Counting the vibrational levels of ⁷¹Ga⁺–⁴⁰Ar

Let ρ = r/(3.2 Å) > 0 be the scaled separation in ⁷¹Ga⁺–⁴⁰Ar, and u = 1/ρ. Without rotation, in cm⁻¹,

H = −B d²/dρ² + V, B = 0.06441, V = −1290u⁴ + 3570u⁶ − 14340u⁸ + 19290u¹⁰ − 10240u¹² + 1970u¹⁴.

B belongs to the reduced mass 25.56 daltons. V was fitted to counterpoise-corrected CCSD(T) energies in a diffuse triple-zeta basis from 2.6 to 7.1 Å (rms error 2% of the depth), so its coefficients are not the true long-range constants. The rounded numbers define H, whose continuum starts at 0.

Bound the number N of negative eigenvalues, and the scattering length of this model. All claims are about this model, not about experiment.

Bounds on the scattering length, and figures marked "at least" or "at most", are rounded outwards (lower ones down, upper ones up).

The substitution ψ(ρ) = ρφ(u) turns ⟨H⟩/B into ∫(φ′² + qφ²)du, where bound states have φ(0) = 0, and

q = V/(Bu⁴) ≈ −20030 + 55430u² − 222600u⁴ + 299500u⁶ − 159000u⁸ + 30590u¹⁰.

The long tail is now a finite well, since q ≥ 0 beyond u ≈ 1.22071. Bargmann's bound is the integral of u|q| over that well, about 14922.19 − 30768.57 + 122778.75 − 184583.86 + 116809.36 − 27905.44 = 11252.43, so N ≤ 11252.

The curve Au⁶ − Cu⁴ is solvable at zero energy, by u·exp(−√(A/B)u²/2) times Laguerre polynomials, and gains a level each time C/√(AB) passes 3, 7, 11, …. It lies under V for A = 1300 and C = 2356, as 1066 + 2270u² − 14340u⁴ + 19290u⁶ − 10240u⁸ + 1970u¹⁰ ≥ 0. Then C/√(AB) = 257.47, so N ≤ 64.

By Sturm's oscillation theorem, N is the number of nodes of the solution of φ″ = qφ that decays into the repulsive wall; it need not vanish at u = 0. Enclose q between staircases and integrate from a point beyond which q ≥ 0. The higher staircase, started with φ = 0, raises H and can only lose nodes. The lower one, started with φ′ = 0, can only gain them. On 4 steps of 0.31, with the phase 0.31√(−q) of each step in units of π:

u | q at most | phase | nodes so far | q at least | phase | nodes so far
1.24 to 0.93 | 1800 | – | 0 | −19100 | 13.64 | 14
0.93 to 0.62 | −17800 | 13.17 | 13 | −20700 | 14.20 | 28
0.62 to 0.31 | −15600 | 12.32 | 25 | −17900 | 13.20 | 41
0.31 to 0 | −16500 | 12.68 | 38 | −20100 | 13.99 | 55

These staircases give 38 ≤ N ≤ 55. Once the two counts agree, no level crosses zero between the staircases, and the scattering length −3.2φ′(0)/φ(0) Å lies between theirs. Starting from u = 1.4:

steps | N | scattering length (Å) | time
16 | 46 to 51 | no bound | 60 ms
64 | 48 to 49 | no bound | 300 ms
256 | 49 | [−192, 1651] | 20 ms
1024 | 49 | [147, 312] | 70 ms
4096 | 49 | [205, 242] | 300 ms
16384 | 49 | [219.3, 228.0] | 1.2 s
65536 | 49 | [222.5, 224.8] | 4.5 s

So ⁷¹Ga⁺–⁴⁰Ar has exactly 49 vibrational levels in this model. Bargmann's integral is 230 times that, and the solvable curve has 15 too many. The semiclassical count, the integer part of ∫√(−q)du/π + 1/4 = 49.354, is right. Gribakin and Flambaum's estimate of the length is −452.864 tan 48.8543632π = 222.98 Å, which is not excluded. Some other isotopes, with 65536 steps:

pair | B | semiclassical | N | scattering length (Å)
⁶⁹Ga⁺–³⁶Ar | 0.06967 | 47.46 | 47 | [48.7, 50.4]
⁷¹Ga⁺–³⁶Ar | 0.06897 | 47.70 | 47 | [−325.5, −322.9]
⁶⁹Ga⁺–³⁸Ar | 0.06725 | 48.31 | 48 | [308.2, 310.8]
⁷¹Ga⁺–³⁸Ar | 0.06657 | 48.55 | 48 | [−72.6, −70.8]
⁶⁹Ga⁺–⁴⁰Ar | 0.06507 | 49.10 | 49 | [1316, 1334]

Gaps and ratios use the printed bounds unless stated. Intermediate decimals and uncertified values are each rounded from full precision.